An electron and a repulsive charge in a disc with a magnetic field and a flux line: Temple and Lehmann bounds

In effective atomic units, H = ½(−i∇ + A)² + 1/r acts in the 2D continuum region r < 2, with ψ = 0 at r = 2. The vector potential A_φ = r + 0.5/r describes a uniform field B = 2 and a line of 0.5 flux quanta at the centre. States go as e^(imφ). The wave function is regular at r = 0. Enclose E, the lowest level with m = −3. Levels are counted within that sector.

Bounds, including intermediate ones, are rounded outwards (lower ones down, upper ones up). Gaps and percentages come from the printed numbers.

If E < ρ ≤ E₂, the second level, then (H − E)(H − ρ) ≥ 0. That gives Temple's E ≥ ⟨H⟩ − variance/(ρ − ⟨H⟩) whenever ⟨H⟩ < ρ. Here ½(m/r + A_φ)² = 3.125/r² − 2.5 + ½r², so the kinetic energy has angular momentum 5/2. Since 1/r − 2.5 + ½r² ≥ −1, and the second level without it is at least 10.33, E₂ ≥ 9.330. Rounding down, take ρ = 9.3.

Put r = 2x and write the radial function as r^(5/2) f(x). On 0 < x < 1,
  Hf = [−x f″ − 6f′ + (4 − 20x + 16x³)f]/(8x).
The measure is x⁶ dx, and f needs f(1) = 0. The first three basis functions are
  f₁ = 1 − x,  Hf₁ = (5/4)/x − 3 + (5/2)x + 2x² − 2x³
  f₂ = x − x²,  Hf₂ = −(3/4)/x + 9/4 − 3x + (5/2)x² + 2x³ − 2x⁴
  f₃ = x² − x³,  Hf₃ = −7/4 + (7/2)x − 3x² + (5/2)x³ + 2x⁴ − 2x⁵
i, j | ⟨fᵢ, fⱼ⟩ | ⟨fᵢ, Hfⱼ⟩ | ⟨Hfᵢ, Hfⱼ⟩
1, 1 | 1/252 | 829/55440 | 66449/720720
1, 2 | 1/360 | 1271/110880 | 6077/65520
2, 2 | 1/495 | 1151/120120 | 49303/480480
1, 3 | 1/495 | 1871/205920 | 269597/2882880
2, 3 | 1/660 | 353/43680 | 313601/2882880
3, 3 | 1/858 | 643/90090 | 584417/4900896

Alone, f₁ has ⟨H⟩ = 829/220 ≈ 3.768 and variance 9.035. Subtracting 9.035/5.532 ≈ 1.633 gives E ≥ 2.13.
The 2×2 secular equation 48048ε² − 727208ε + 1899563 = 0 has roots 3.3566 and 11.779 (rounded up), so E ≤ 3.3566. Lehmann's vector, which maximizes the Temple bound, is near
  f = 9f₁ − 7f₂ = 9 − 16x + 7x²,
  Hf = (33/2)/x − 171/4 + (87/2)x + ½x² − 32x³ + 14x⁴,
with ⟨H⟩ = 85191/25376 ≈ 3.3571 and variance 0.2250. Subtracting 0.2250/5.943 ≈ 0.0379 gives E ≥ 3.3192.
The 3×3 secular equation ε³ − 38.09066ε² + 360.1104ε − 816.1960 ≈ 0 has roots 3.3479, 9.7577 and 24.986 (rounded up), so E ≤ 3.3479. Lehmann's vector is near
  f = 7f₁ + 3f₂ − 7f₃ = 7 − 4x − 10x² + 7x³,
  Hf = (13/2)/x − 2 − 16x + (85/2)x² − (51/2)x³ − 20x⁴ + 14x⁵,
with ⟨H⟩ = 75721/22484 ≈ 3.36777 and variance 0.2493. Subtracting 0.2493/5.932 ≈ 0.04203 gives E ≥ 3.3257.

More polynomials close the gap, which is given relative to Δ = E₂ − E ≈ 6.27:
functions | Ritz upper | Temple with Ritz's vector | Lehmann lower | gap/Δ | seconds
1 | 3.8 | 2.1 | 2.1 | 0.27 | 0.001
2 | 3.357 | 3.319 | 3.320 | 0.0059 | 0.002
3 | 3.348 | 3.291 | 3.326 | 0.0035 | 0.004
4 | 3.34244 | 3.34205 | 3.34221 | 3.7e-5 | 0.005
6 | 3.3424143 | 3.3424093 | 3.3424127 | 2.6e-7 | 0.008
8 | 3.3424142177 | 3.3424141898 | 3.3424142092 | 1.4e-9 | 0.01

The lower bound that each floor gives, with three functions (the last is min Hψ/ψ for a polynomial with one node):
floor | ρ | Lehmann
potential's minimum | 9.33 | 3.3268
local energy | 9.6 | 3.3291
At ρ = 9.3, raising the lower bound from 3.326 to 3.3424142092 closes 75% of the 3-function gap.

Local-energy bounds on the same level as the outer wall moves:
outer wall's r | lower | upper
1.4 | 7.5687 | 7.5688
1.8 | 4.2432 | 4.2433
2 | 3.3424 | 3.3425
2.6 | 2.0186 | 2.0187